⁵⁶Ca in the f7/2–p3/2–p1/2–f5/2 shell model with pairing and quadrupole forces, spin 3

⁵⁶Ca is modelled as 16 neutrons outside an inert ⁴⁰Ca core, in the finite basis of the orbits 0f7/2, 1p3/2, 1p1/2 and 0f5/2 at ε = 0, 2.1, 4 and 6.5 MeV. They interact only through pairing of time-reversed states, with G = 0.4 MeV (so that a J = 0 pair in one orbit gains (j + ½)G), and the force −0.12 MeV·(r₁r₂/b²)² P₂(cos θ₁₂) between distinct nucleons, for oscillator orbitals of length b. Bound E, the lowest of the 91 levels with spin I = 3.

Bounds are rounded outwards (lower ones down, upper ones up). Gaps come from the printed numbers.

Some diagonal elements of the interaction V, in MeV:
p3/2–p3/2, J = 0, 2: −1.29, 0.29
p3/2–p1/2, J = 1, 2: 0.49, 0.10
p3/2–f5/2, J = 1…4: −0.36, −0.01, 0.37, −0.10
p1/2–p1/2, J = 0: −0.40
p1/2–f5/2, J = 2, 3: −0.07, 0.34
f5/2–f5/2, J = 0, 2, 4: −1.76, −0.06, 0.28
Between J = 0 pairs in f7/2, p3/2, p1/2, f5/2, V ≈ [−2.18, −1.74, −0.80, −1.47; −1.74, −1.29, −1.25, −1.10; −0.80, −1.25, −0.40, −1.27; −1.47, −1.10, −1.27, −1.76].

Average over all determinants of (f7/2)⁸ (p3/2)⁴ (p1/2)² (f5/2)². Pair counts times means of the unrounded V are 28·0.0255 for f7/2–f7/2, 32·0.1080 for f7/2–p3/2, 16·0.0116 for f7/2–f5/2, 6·0.0287 for p3/2–p3/2, 8·0.2430 for p3/2–p1/2, 8·0.0240 for p3/2–f5/2, 1·(−0.4000) for p1/2–p1/2, 4·0.1680 for p1/2–f5/2 and 1·0.0311 for f5/2–f5/2, with a mean of 0 for the other 16 pairs. With Σε = 29.4, this centroid, taken without regard to spin, is 36.37.

H is the sum over 120 pairs of V + (ε₁ + ε₂)/15, whose lowest eigenvalues are at least −5.040 (J = 0), −0.986 (J = 2), −0.573 (J = 4), −0.460 (J = 2), −0.310 (J = 0), −0.297 (J = 1), −0.139 (J = 3), −0.112 (J = 4) and 0.026 (J = 6). So E ≥ 120·(−5.040) ≥ −604.80. By Yang's bound one pair state holds at most 16·6/(2·20) = 12/5 pairs, so filling the multiplets gives E ≥ (12/5)·(−5.040) + 12·(−0.986) + (108/5)·(−0.573) + 12·(−0.460) + (12/5)·(−0.310) + (36/5)·(−0.297) + (84/5)·(−0.139) + (108/5)·(−0.112) + 24·0.026 ≥ −48.84.

Minimizing ⟨H⟩ over two-body density matrices that obey necessary conditions gives a lower bound. Coupled to good angular momentum, the matrix has 94 entries, with ⟨I²⟩ = 12 (which fixes the spin only on average). D, Q and G require ⟨O†O⟩ ≥ 0 for O = aa, a†a† and a†a, and T1 and T2 require ⟨O†O + OO†⟩ ≥ 0 for a†a†a† and a†a†a, in blocks labelled by the rank of O. Where a row's optimum clearly violates a block not yet imposed, one is named.
conditions | blocks, largest size | E ≥ | gap | violated eigenvalue | time
D | 7, 8 | −336.67 | 6949% | G(1): −19 | 40 ms
DQ | 14, 8 | 24.66 | 233% | G(1): −0.79 | 50 ms
DG | 15, 13 | 32.25 | 92% | Q(2): −0.21 | 80 ms
DQG | 22, 13 | 33.71 | 65% | T2(1/2): −0.14 | 0.1 s
+T1 | 31, 28 | 33.74 | 64% | T2(1/2): −0.11 | 0.2 s
+T2 | 41, 89 | 34.45 | 51% | – | 2 s
From above, diagonalization (389 states, 0.1 s) gives 37.21. So 34.45 ≤ E ≤ 37.21 MeV, with the lower bound from the +T2 row, whose own certificate isn't printed. Gaps to that upper bound are shares of 5.38 MeV, the depth of V's lowest eigenvalue.

In the trial state, the DQG certificate's squares make up its gap of 3.50 MeV (G 85%, Q 15%). Of its 8 G blocks, these matter most. Listed, from unrounded values, are the lowest eigenvalue at the DQ optimum, the MeV lost if the block is dropped, its squares' value in the trial state, and the main transitions in its leading square.
block | eigenvalue | loss | value | transitions
(3) | −0.50 | 0.91 | 0.91 | 78% f5/2→f7/2, 5% p1/2→f7/2, 4% f5/2→p3/2
(1) | −0.79 | 0.73 | 1.75 | 84% f5/2→f7/2, 6% p3/2→p3/2, 5% f7/2→f7/2
(2) | −0.50 | 0.14 | 0.30 | 69% f5/2→f7/2, 10% p3/2→f7/2, 9% f5/2→p3/2

The orbits' occupations (uncertified), and the number of pairs in the fullest J = 0 state:
optimum | f7/2 | p3/2 | p1/2 | f5/2 | pairs
DQ | 7.19 | 3.42 | 1.21 | 4.19 | 4.67
DQG | 7.83 | 3.71 | 1.60 | 2.85 | 1.64
+T1 | 7.80 | 3.70 | 1.61 | 2.88 | 1.68
+T2 | 7.75 | 3.75 | 1.69 | 2.82 | 1.55
diagonalization | 7.97 | 3.92 | 1.02 | 3.09 | 1.06

The lowest level of each of these spins, with the same H, has these two lower bounds and upper bound:
I | DQG | +T2 | E ≤
0 | 32.67 | 32.86 | 32.90
1 | 32.82 | 33.10 | 37.76
2 | 33.15 | 33.63 | 35.52
3 | 33.71 | 34.45 | 37.21
4 | 34.58 | 35.57 | 36.12
5 | 35.79 | 36.98 | 39.11
6 | 37.40 | 38.70 | 40.12
Above the I = 0 level, I = 2 lies at 0.73 to 2.66, I = 4 lies at 2.67 to 3.26 and I = 3 lies at 1.55 to 4.35 MeV, and I = 1, 5 and 6 lie above it too. A mixture of the I = 0 and 4 trial states has the same ⟨I²⟩ as I = 3 and an energy of at most 34.84, so no further positivity condition could lift that spin's bound above that energy.